Ising model on the quartz net, with J₁, J₂, W and h

The infinite quartz net has sites (1,0,0), (0,1,1), (1,1,2), repeated with periods (2,0,0), (0,2,0) and (0,0,3), with metric R² = 2x² + 2xy + 2y² + z². Each site has a spin σ = ±1, and H = Σ J σᵢσⱼ + Σ W σᵢσⱼσₖ − Σ h σᵢ, counting each pair once, with couplings labelled by symmetry class. W acts on every image of the right triangle (1,0,0), (0,1,1), (1,1,2) (2 per site).

class | R² | example | pairs per site
1 | 3 | (1,0,0) to (0,1,1) | 2
2 | 6 | (1,0,0) to (1,1,2) | 2

Bound the ground-state energy per site, E₀, for (J₁, J₂, W, h) = (−5, 4, 1, 1), (5, 2, 1, 2) and (−10, 4, 2, 1).

With spatial averages M = ⟨σ⟩, C = ⟨σᵢσⱼ⟩ and T = ⟨σᵢσⱼσₖ⟩, the energy per site is E = 2J₁C₁ + 2J₂C₂ + 2WT − hM. An inequality that holds in every state of a small cluster can be averaged over all the cluster's symmetry images. That makes it a linear constraint on these moments in any configuration, periodic or not. Below, a, b, c, … are the values on a cluster's sites, in order, and brackets give the classes of their pairs. Each step adds a constraint that the last optimum violates, and minimizes E again. The steps were picked from a wider search, with the final certificate known.

For (−5, 4, 1, 1), E = −M − 10C₁ + 8C₂ + 2T. Term by term, E ≥ −21 at the moments (M, C₁, C₂, T) = (1, 1, −1, −1).
On the pair a (1,0,0), b (1,1,2) [in class 2], L₁ = ⟨(1−a)(1−b)⟩ = 1 − 2M + C₂ ≥ 0. It was −2 at the last optimum; now linear programming gives E ≥ −20 at (0, 1, −1, −1).
On the right triangle a (1,0,0), b (0,1,1), c (1,1,2) [ab, bc in class 1; ac in 2], ⟨(a−b+c)²⟩ = 3 − 4C₁ + 2C₂ ≥ 1, as the sum is odd, so L₂ = 1 − 2C₁ + C₂ ≥ 0. It was −2; now E ≥ −10 at (0, 0, −1, −1).
On (1,0,0), (0,1,1), (1,1,2) [ab, bc in 1; ac in 2; abc in T], L₃ = ⟨(1−a)(1+b)(1−c)⟩ = 1 − M − 2C₁ + C₂ + T ≥ 0. It was −1; now E ≥ −9 at (−1, 0, −1, −1).
On the sites of L₁, L₄ = ⟨(1+a)(1+b)⟩ = 1 + 2M + C₂ ≥ 0. It was −2; now E ≥ −8 at (0, 0, −1, 0).
The certificate is E + 8 = 3L₂ + 2L₃ + (1/2)L₄ + (5/2)(1 + C₂), in which no term is negative. From above, a search of periodic cells suggests σ = −1 only where z ≡ 0, 1 mod 4 (12-site cell). Per cell 12 of 24 and 24 of 24 pairs are antiparallel, which matches the optimum, so E₀ = −8.
Relative to the ordering energy (a uniformly random configuration’s energy minus this one’s), 8, the gap went 163%, 150%, 25%, 13%, 0, and dropping one constraint reopens it to 38% (L₂), 25% (L₃) or 13% (L₄). For general couplings the multipliers are −J₁ − 2W on L₂, 2W on L₃, (2W − h)/2 on L₄ and (2J₁ + 4J₂ − 2W + h)/2 on (1 + C₂). Varying h alone, the proof holds for −4 ≤ h ≤ 2.

For (5, 2, 1, 2), E = −2M + 10C₁ + 4C₂ + 2T. With L₁ to L₄, E ≥ −16 at (0, −1, −1, −1).
On the sites of L₂, (a+b+c)² ≥ 1 gives L₅ = 1 + 2C₁ + C₂ ≥ 0. It was −2; now E ≥ −10 at (1, −1, 1, −1).
On (1,0,0), (0,1,1) [in class 1], L₆ = ⟨(1−a)(1−b)⟩ = 1 − 2M + C₁ ≥ 0. It was −2; now E ≥ −8 at (0, −1, 1, −1).
On (1,0,0), (0,1,1), (1,1,2) [ac in class 2; abc in T], ⟨(1−a)(1−b)(1+c) + (1+a)(1−b)(1−c)⟩ = 2 − 2M − 2C₂ + 2T, so L₇ = 1 − M − C₂ + T ≥ 0. It was −1; now E ≥ −22/3 at (1/3, −1/3, −1/3, −1).
The certificate is E + 22/3 = (14/3)L₅ + (2/3)L₆ + (2/3)L₇ + (4/3)(1 + T). Take σ = −1 only where x ≡ 0 mod 2 (3-site cell). Per cell 4 of 6 and 4 of 6 pairs are antiparallel, which matches the optimum, so E₀ = −22/3.
Relative to the ordering energy, 22/3, the gap went 118%, 36%, 9.1%, 0, and dropping one constraint reopens it to 118% (L₅) or 9.1% (L₇). Dropping just L₆ costs nothing. As M = 1/3 + (1/3)L₅ − (2/3)L₆ + (1/3)L₇ − (1/3)(1 + T), any configuration within ε of E₀ has 1/3 − ε ≤ M ≤ 1/3 + (1/2)ε.

For (−10, 4, 2, 1), E = −M − 20C₁ + 8C₂ + 4T. With L₁ to L₇, E ≥ −15 at (−1, 1, 1, −1).
The certificate is E + 15 = (5/2)L₂ + 4L₃ + (3/2)L₄ + 7(1 − C₁). Take σ = −1 everywhere. Per cell 0 of 6 and 0 of 6 pairs are antiparallel, which matches the optimum, so E₀ = −15.
Relative to the ordering energy, 15, dropping one constraint reopens the gap to 22% (L₂). Dropping just L₃ or L₄ costs nothing. For general couplings the multipliers are (4J₂ − 6W + h)/2 on L₂, 2W on L₃, (2W − h)/2 on L₄ and 2W − 2J₁ − 4J₂ − h on (1 − C₁). Varying h alone, the proof holds for −4 ≤ h ≤ 4. Above 4 the structure is beaten by σ = +1 everywhere, with moments (1, 1, 1, 1).

The searches whose results were kept took 0.7 s.